Cutting a 12-site piece of the triangular lattice into fragments: lower bounds in the attractive Hubbard model

The sites, with one orbital each, lie on a triangular grid:

   1
 2   3   4
       5   6   7   8
         9  10  11
          12

The 20 nearest-neighbour bonds are 1–2–…–8, 9–10–11, 1–3, 3–5, 4–6, 5–9, 6–9, 6–10, 7–10, 7–11, 8–11, 9–12 and 10–12. The Hamiltonian is H = −t Σ hᵢⱼ + U Σ nᵢ↑nᵢ↓, where hᵢⱼ = Σσ (c†ᵢσ cⱼσ + h.c.) hops along a bond. Here t = 1 and U = −4, so energies are in units of t.

We bound E₀, the lowest energy of this finite lattice model with 13 electrons, using interacting pieces of at most six sites.

Bounds are rounded outwards (lower ones down, upper ones up). Gaps and percentages come from the printed numbers.

From above, the best determinant found gives −32.486 and a Lanczos vector of spin 1/2 over 731,808 determinants gives E₀ ≤ −33.973, with a hopping energy of −14.3. For a lower bound, put xᵢ = nᵢ − 1 and qᵢ = xᵢ²/2. Since Σxᵢ = 1, the on-site terms equal −4Σqᵢ − 2, and any multiple μ(Σxᵢ − 1) can be subtracted. If H is cut into pieces, E₀ is at least the sum of their lowest eigenvalues, each taken over all electron numbers N and spins S (Anderson's bound).

Start with the bonds. Each term is shared equally among those of the 20 pieces that contain it. Here μ = 1.2, which leaves a constant of −0.8. Like pieces share a row.

piece | how many | N, S | energy ≥
−h₁₂ − 2(q₁ + q₂) − 0.6(x₁ + x₂) | 1 | 2, 0 | −3.237
−h₁₃ − 2q₁ − q₃ − 0.6x₁ − 0.3x₃ | 4 | 2, 0 | −2.929
−h₃₄ − q₃ − (4/3)q₄ − 0.3x₃ − 0.4x₄ | 3 | 2, 0 | −2.671
−h₃₅ − (q₃ + q₅) − 0.3(x₃ + x₅) | 2 | 2, 0 | −2.562
−h₄₆ − (4/3)q₄ − 0.8q₆ − 0.4x₄ − 0.24x₆ | 2 | 2, 0 | −2.614
−h₅₆ − q₅ − 0.8q₆ − 0.3x₅ − 0.24x₆ | 5 | 2, 0 | −2.502
−h₆,₁₀ − 0.8(q₆ + q₁₀) − 0.24(x₆ + x₁₀) | 1 | 2, 0 | −2.440
−h₈,₁₁ − 2q₈ − (4/3)q₁₁ − 0.6x₈ − 0.4x₁₁ | 1 | 2, 0 | −3.021
−h₁₀,₁₂ − 0.8q₁₀ − 2q₁₂ − 0.24x₁₀ − 0.6x₁₂ | 1 | 2, 0 | −2.878

So E₀ ≥ −0.8 − 3.237 − 4×2.929 − 3×2.671 − 2×2.562 − 2×2.614 − 5×2.502 − 2.440 − 3.021 − 2.878 = −54.967. The pieces' ground states disagree: ⟨q₁₀⟩ is 0.299 in {6, 10} but 0.343 in {10, 12} (the symmetry-averaged trial state has 0.340). Moving a little of a term to the piece where it contributes the higher energy raises the sum.

The next table tunes the shares, then adds a free-electron piece that spans the whole graph (its minimum is −Σ|one-electron levels|), and then lets overlapping pieces trade terms Sᵢ·Sⱼ, xᵢxⱼ and longer hops that cancel in the sum. Each entry has its own tuned μ. A piece that lies inside a larger one is dropped.

pieces | how many | sites in each | equal | tuned | free piece | trades | gap/hopping energy | seconds
bonds | 20 | 2 | −54.95 | −54.20 | −41.07 | −41.07 | 50% | 3.7
stars (a site and its neighbours) | 6 | 5–6 | −37.70 | −36.05 | −36.05 | −35.83 | 13% | 14
connected triples | 36 | 3 | −45.82 | −40.00 | −38.49 | −38.44 | 31% | 11
triangles | 9 | 3 | −41.21 | −40.06 | −38.49 | −38.48 | 32% | 1.2
connected sets of four | 65 | 4 | −44.47 | −37.25 | −37.20 | −36.97 | 21% | 150
fused triangles (joined in pairs where they share a bond) | 8 | 3–4 | −39.30 | −37.45 | −37.35 | −37.21 | 23% | 2.2

For the stars, the three steps remove 44%, 0% and 6% of the equal shares' gap.

Here is a whole certificate on the stars, with the shares from the column “tuned” rounded. Here μ = 0.5, which leaves a constant of −1.5. A piece's slack is its mean in the trial state less its bound.

piece | copies | N, S | energy ≥ | slack
−(h₁₂ + h₁₃ + h₂₃) − 0.35(h₃₄ + h₃₅) − 0.05h₄₅ − 4(q₁ + q₂) − 3.15q₃ − 0.2q₄ + 0.1q₅ − 0.5(x₁ + x₂ + x₃) − 0.05(x₄ + x₅) | 1 | 6, 0 | −7.642 | 0.223
−0.65(h₃₄ + h₃₅ + h₄₆) − 0.8h₄₅ − 0.55h₅₆ − 0.35h₅₉ − 0.15h₆₉ − 0.85q₃ − 3.3q₄ − 3.05q₅ − 0.5q₆ + 0.1q₉ − 0.4x₄ − 0.3x₅ − 0.1x₆ + 0.05x₉ | 1 | 4, 0 | −5.893 | 0.482
−0.15(h₄₅ + h₉,₁₀) − 0.35(h₄₆ + h₆₇) − 0.4h₅₆ − 0.3h₅₉ − 0.45h₆₉ − 0.25h₆,₁₀ − 0.05h₇,₁₀ − 0.5q₄ − 0.75q₅ − 2.8q₆ − 0.25q₇ − q₉ − 0.05q₁₀ − 0.05(x₄ + x₁₀) − 0.15x₅ − 0.25x₆ − 0.1x₉ | 1 | 6, 0 | −3.889 | 0.425
−0.05(h₅₆ + h₆,₁₀) − 0.35(h₅₉ + h₉,₁₀) − 0.2h₆₉ − 0.55h₉,₁₂ − 0.3h₁₀,₁₂ − 0.3q₅ + 0.05q₆ − 2.55q₉ − 0.1q₁₀ − 1.8q₁₂ − 0.05x₆ − 0.2(x₉ + x₁₂) − 0.1x₁₀ | 1 | 6, 0 | −3.380 | 0.274
−0.35h₆₇ − 0.1h₆,₁₀ − (h₇₈ + h₈,₁₁) − 0.45h₇,₁₀ − 0.8h₇,₁₁ − 0.5h₁₀,₁₁ + 0.15q₆ − 2.95q₇ − 4q₈ − 0.35q₁₀ − 3.1q₁₁ + 0.05x₆ − 0.35x₇ − 0.5x₈ − 0.45x₁₁ | 1 | 6, 0 | −7.382 | 0.339
−0.3h₆₇ − 0.2(h₆₉ + h₇,₁₁) − 0.6h₆,₁₀ − 0.5(h₇,₁₀ + h₉,₁₀ + h₁₀,₁₁) − 0.45h₉,₁₂ − 0.7h₁₀,₁₂ − 0.9(q₆ + q₁₁) − 0.8q₇ − 0.55q₉ − 3.5q₁₀ − 2.2q₁₂ − 0.15(x₆ + x₇) − 0.25x₉ − 0.35x₁₀ − 0.05x₁₁ − 0.3x₁₂ | 1 | 6, 0 | −6.448 | 0.418

So E₀ ≥ −1.5 − 7.642 − 5.893 − 3.889 − 3.380 − 7.382 − 6.448 = −36.134. The slacks add up to 2.161, which is this certificate's gap, and 22% of that lies in the piece on {3, 4, 5, 6, 9}. The best entry in the table of all the cuts gives −35.83 ≤ E₀ ≤ −33.973.